The size of the ground state of a Coulomb-plus-logarithmic potential for strangeonium, from energies alone

In the continuum in three dimensions, H = −2∇² + V(r), in GeV and GeV⁻¹, for two quarks of mass 0.5, with V(r) = −0.1/r + 0.6 ln r. Without its wavefunction, bound the ground state's kinetic energy ⟨T⟩, ⟨r²⟩, ⟨1/r⟩, the density at the origin, and the polarizability α, defined by the second-order shift −½αF² under a potential Fz. Each gap is relative to the middle of its interval.

Bounds are rounded outwards (lower ones down, upper ones up), and the least transition energy Δ is rounded down. Gaps and other percentages come from the printed numbers.

Validated node counts give 0.9493484 < E < 0.9493485 for the ground state, and put the lowest p level above 1.3266155. So every dipole transition costs at least Δ = 0.377267. The Thomas–Reiche–Kuhn sum Σ(Eₙ − E)|⟨n|z|0⟩|² = 2 then gives ⟨r²⟩ ≤ 6/Δ ≤ 15.904 and ⟨T⟩ ≥ 3Δ/4 ≥ 0.28295 (Bertlmann–Martin).

For any f, the ground-state energy E(δ) of H + δf is concave in δ, with slope ⟨f⟩ at 0. So ⟨f⟩ lies between (E(δ) − E)/δ and (E − E(−δ))/δ, which need only lower bounds on E(±δ) and the upper bound on E. A numerical wavefunction was used to choose the size of δ, but any δ gives valid bounds.

For f = T, which changes the mass:
δ | E(δ) above | lower | E(−δ) above | upper | gap
0.1 | 0.97975 | 0.304 | 0.91562 | 0.338 | 11%
0.02 | 0.9556743 | 0.3162 | 0.9428905 | 0.3229 | 2.1%
0.004 | 0.9506239 | 0.3188 | 0.9480675 | 0.3203 | 0.47%

For f = r², H − δf is unbounded below, which gives no upper bound:
δ | E(δ) above | lower
0.002 | 0.978037 | 14.34
0.0004 | 0.9553238 | 14.93
0.00008 | 0.9505544 | 15.073

For f = 1/r:
δ | E(δ) above | lower | E(−δ) above | upper | gap
0.1 | 0.98779 | 0.384 | 0.90958 | 0.398 | 3.6%
0.02 | 0.9571416 | 0.3896 | 0.9415021 | 0.3924 | 0.72%
0.004 | 0.9509113 | 0.39070 | 0.9477834 | 0.39128 | 0.15%

For f = V′ = 0.1/r² + 0.6/r:
δ | E(δ) above | lower | E(−δ) above | upper | gap
0.1 | 0.975067 | 0.2571 | 0.922876 | 0.2648 | 3.0%
0.02 | 0.9545514 | 0.2601 | 0.9441152 | 0.2617 | 0.61%
0.004 | 0.9503914 | 0.26072 | 0.9483042 | 0.26108 | 0.14%

From ⟨T⟩ ≤ 0.3203, Heisenberg's inequality gives ⟨r²⟩ ≥ 4.5/⟨T⟩ ≥ 14.049, and its Coulomb version gives ⟨1/r⟩ ≤ √(⟨T⟩/2) ≤ 0.40019. The first is exact for a Gaussian and the second for an exponential. At the uncertified true values, ⟨T⟩ ≈ 0.31955, ⟨r²⟩ ≈ 15.111 and ⟨1/r⟩ ≈ 0.39099, these two inequalities miss by 6.8% and 2.2%, while the sum rule misses ⟨r²⟩ by 5.2% and ⟨T⟩ by 11%.

Altogether 15.073 ≤ ⟨r²⟩ ≤ 15.904. Since α = 2Σ|⟨n|z|0⟩|²/(Eₙ − E), Cauchy–Schwarz with the sum rule gives α ≥ ⟨r²⟩²/9 ≥ 25.2 (Kirkwood), and replacing each denominator by Δ gives α ≤ 2⟨r²⟩/(3Δ) ≤ 28.2. By Schwinger's identity, |ψ(0)|² = ⟨V′⟩/(8π) is between 0.010373 and 0.010389.

The same steps for other parameters, each with its own small δ:
- V = −0.3/r + 0.6 ln r has Δ = 0.41867 and 0.3140 ≤ ⟨T⟩ ≤ 0.3636, so 12.37 ≤ ⟨r²⟩ ≤ 14.34, which miss the uncertified 13.487 by 8.3% and 6.3%. Concavity gives ⟨r²⟩ ≥ 13.42, so 20.0 ≤ α ≤ 22.9.